Weighted clusters for the mixed-field Ising antiferromagnet on a partly diamond-decorated hyperhoneycomb lattice, J = (1, 0.2, 1), g = 2.5, h = 0.8

Spins 1/2 with Pauli matrices X, Y, Z sit on the infinite hyperhoneycomb lattice with each bond of one kind replaced by a bonded pair of sites, each joined to both its ends. Its 3D cell has eight sites (A1 to A4, B1 to B4), and A2(0,1,0) is A2 shifted by (0,1,0) cells. Each cell's 14 bonds form three symmetry classes:
class 1, J₁ = 1: A1–B3, A1–B4, A2–B1, A2–B2, A3–B1, A3–B2, A4–B3, A4–B4 (making squares)
class 2, J₂ = 0.2: B1–B2, B3–B4 (making dimers)
class 3, J₃ = 1: A1–A2, A1–A2(0,1,0), A3–A4(0,0,−1), A3–A4(1,0,−1) (original bonds, making chains)
H = Σ J ZᵢZⱼ − h Σ Xᵢ − g Σ Zᵢ counts each bond once, with g = 2.5 and h = 0.8. Bound the ground-state energy per site, e.

Bounds are rounded outwards (lower ones down, upper ones up). Gaps and percentages come from the printed numbers.

Let z₁, z₂, z₃ be the means of ⟨ZZ⟩ over each class, x(A), x(B) those of ⟨X⟩ over each letter's sites and m(A), m(B) those of ⟨Z⟩ over each letter's sites. Then e = z₁ + 0.05 z₂ + 0.5 z₃ − 0.4 x(A) − 0.4 x(B) − 1.25 m(A) − 1.25 m(B). A site's X term anticommutes with its half of its bonds plus its Z term, of norm 4.5 at an A site and 3.6 at a B site. Their squares add, so e ≥ −(1/2)√(0.8² + 4.5²) − (1/2)√(0.8² + 3.6²) ≥ −4.1292.

Any state bounds e from above. These repeat a unit along the given cell vectors, perhaps with commuting or disjoint gates on top, so that interval arithmetic can evaluate them on the infinite lattice.
optimized unit | repeated by | e ≤
eight unentangled spins | (1,0,0) (0,1,0) (0,0,1) | −1.9232
eight spins with 14 commuting gates exp(−iθSᶻSᶻ), one a bond, in local axes | (1,0,0) (0,1,0) (0,0,1) | −1.9280
one 16-site cluster | (1,1,0) (1,0,−1) (1,−1,0) | −1.9274
one 16-site cluster joined by three 4-site gates | (1,1,0) (1,0,−1) (1,−1,0) | −1.9288

For Anderson's cluster bound, spread one cell's total couplings, 8 for z₁, 0.4 for z₂, 4 for z₃, −3.2 for x(A), −3.2 for x(B), −10 for m(A) and −10 for m(B), over the matching terms in a cluster, to make an operator W. Averaged over its symmetry copies, ⟨W⟩ = 8e in the ground state, so e ≥ λ/8 for its lowest eigenvalue λ. The weights can be tuned, and other terms added with weights that cancel over equivalent places, since neither changes that average. These are five of 32 clusters tried with tuned weights, each the best trade-off of bound and simplicity in its size range, except III, picked as a weaker contrast:
I, A1 with its four neighbours and one further site: A1, B3, B4, A4, A2, A2(0,1,0)
II, a class-2 bond with its two neighbours and four further sites: B1, B2, A2, A3, A1, A1(0,−1,0), A4(0,0,−1), A4(1,0,−1)
III, a class-3 bond with two of its six neighbours and four further sites: A1, A2, A1(0,−1,0), A2(0,1,0), B1(0,1,0), B2(0,1,0), B3(0,−1,0), B4(0,−1,0)
IV, a class-3 bond with its six neighbours and two further sites: A1, A2, A1(0,−1,0), A2(0,1,0), B1, B2, B3, B4, A3, A4
V, a class-2 bond with its two neighbours and eight further sites: B1, B2, A2, A3, A1, A1(0,−1,0), A4(0,0,−1), A4(1,0,−1), A2(0,1,0), A2(0,−1,0), A3(1,0,0), A3(−1,0,0)

The table has certified lower bounds on e, with the number of free weights in brackets. The gap is from a row's best bound to the best trial state's energy, relative to that energy's magnitude, 1.9288.
cluster | sites | bonds by class | equal weights | tuned weights | added pair terms | added three-site terms | gap | seconds
I | 6 | 4+1+2 | −2.7888 | −1.9406 (5) | −1.9402 (11) | −1.9402 (25) | 0.59% | 0.2
II | 8 | 4+1+4 | −3.1885 | −1.9372 (2) | −1.9372 (3) | none free | 0.44% | 0.3
III | 8 | 4+2+3 | −2.4651 | −1.9484 (3) | −1.9475 (8) | −1.9475 (12) | 0.97% | 0.2
IV | 10 | 8+2+3 | −2.1641 | −1.9331 (6) | −1.9317 (26) | −1.9316 (104) | 0.15% | 6
V | 12 | 4+1+8 | −3.0609 | −1.9319 (5) | −1.9305 (16) | not run | 0.088% | 4
On V, tuned weights close 99.7% of the gap from −3.0609 and added pair terms 0.12%. The 6 sites of I beat the 8 of III by 0.0073.

Number the sites of I from 1 to 6. Each row's terms share its weight evenly.
for | terms | equal weight | mean in a ground state of that W | tuned weight
z₁ | 1–2, 1–3 | 4 | −0.970 | 5.46
z₁ | 2–4, 3–4 | 4 | −0.853 | 2.54
z₂ | 2–3 | 0.4 | 0.962 | 0.4
z₃ | 1–5, 1–6 | 4 | −0.973 | 4
x(A) | 1 | −0.8 | 0.150 | −1.95
x(A) | 4 | −0.8 | 0.499 | 0
x(A) | 5, 6 | −1.6 | 0.176 | −1.25
x(B) | 2, 3 | −3.2 | 0.192 | −3.2
m(A) | 1 | −2.5 | −0.989 | −6.33
m(A) | 4 | −2.5 | −0.866 | −2.26
m(A) | 5, 6 | −5 | 0.984 | −1.41
m(B) | 2, 3 | −10 | 0.981 | −10
Equal weights let m(A) be −0.989 on site 1 but 0.984 on the equivalent site 5. Tuning gives these two terms the weights −6.3 and −0.71, and both means become 0.067 in a mixture of the tuned W's lowest states. With these rounded weights, interval Cholesky factorization proves W ≥ −15.5272, so e ≥ −1.9409. The table's −1.9406 comes from a separate certificate, with the weights tuned to seven decimals.

The best lower bound is the table's entry for V with added pair terms, whose certificate isn't printed. So −1.9305 ≤ e ≤ −1.9288. Diagonalizing 16 sites with periods (1,1,0) (1,0,−1) (1,−1,0) gives an uncertified −1.9302.

Retuning cluster IV, without added terms, at other values of h gives these bounds, beside some of its uncertified means:
h | e ≥ | x(A) | x(B)
0.2 | −1.7212 | 0.11 | 0.29
0.4 | −1.7726 | 0.21 | 0.41
0.6 | −1.8441 | 0.32 | 0.48
1 | −2.0393 | 0.58 | 0.57
1.2 | −2.1616 | 0.68 | 0.61
1.6 | −2.4431 | 0.81 | 0.69
Used as a trial state at another h, the original ground state has energy e + (−0.5 x(A) − 0.5 x(B))(h − 0.8), which can't be below that row's bound. Since e ≤ −1.9288, h = 1 gives 0.5 x(A) + 0.5 x(B) ≤ (−2.0393 + 1.9288)/(−0.2) ≤ 0.553 and h = 0.6 gives 0.5 x(A) + 0.5 x(B) ≥ (−1.8441 + 1.9288)/0.2 ≥ 0.423.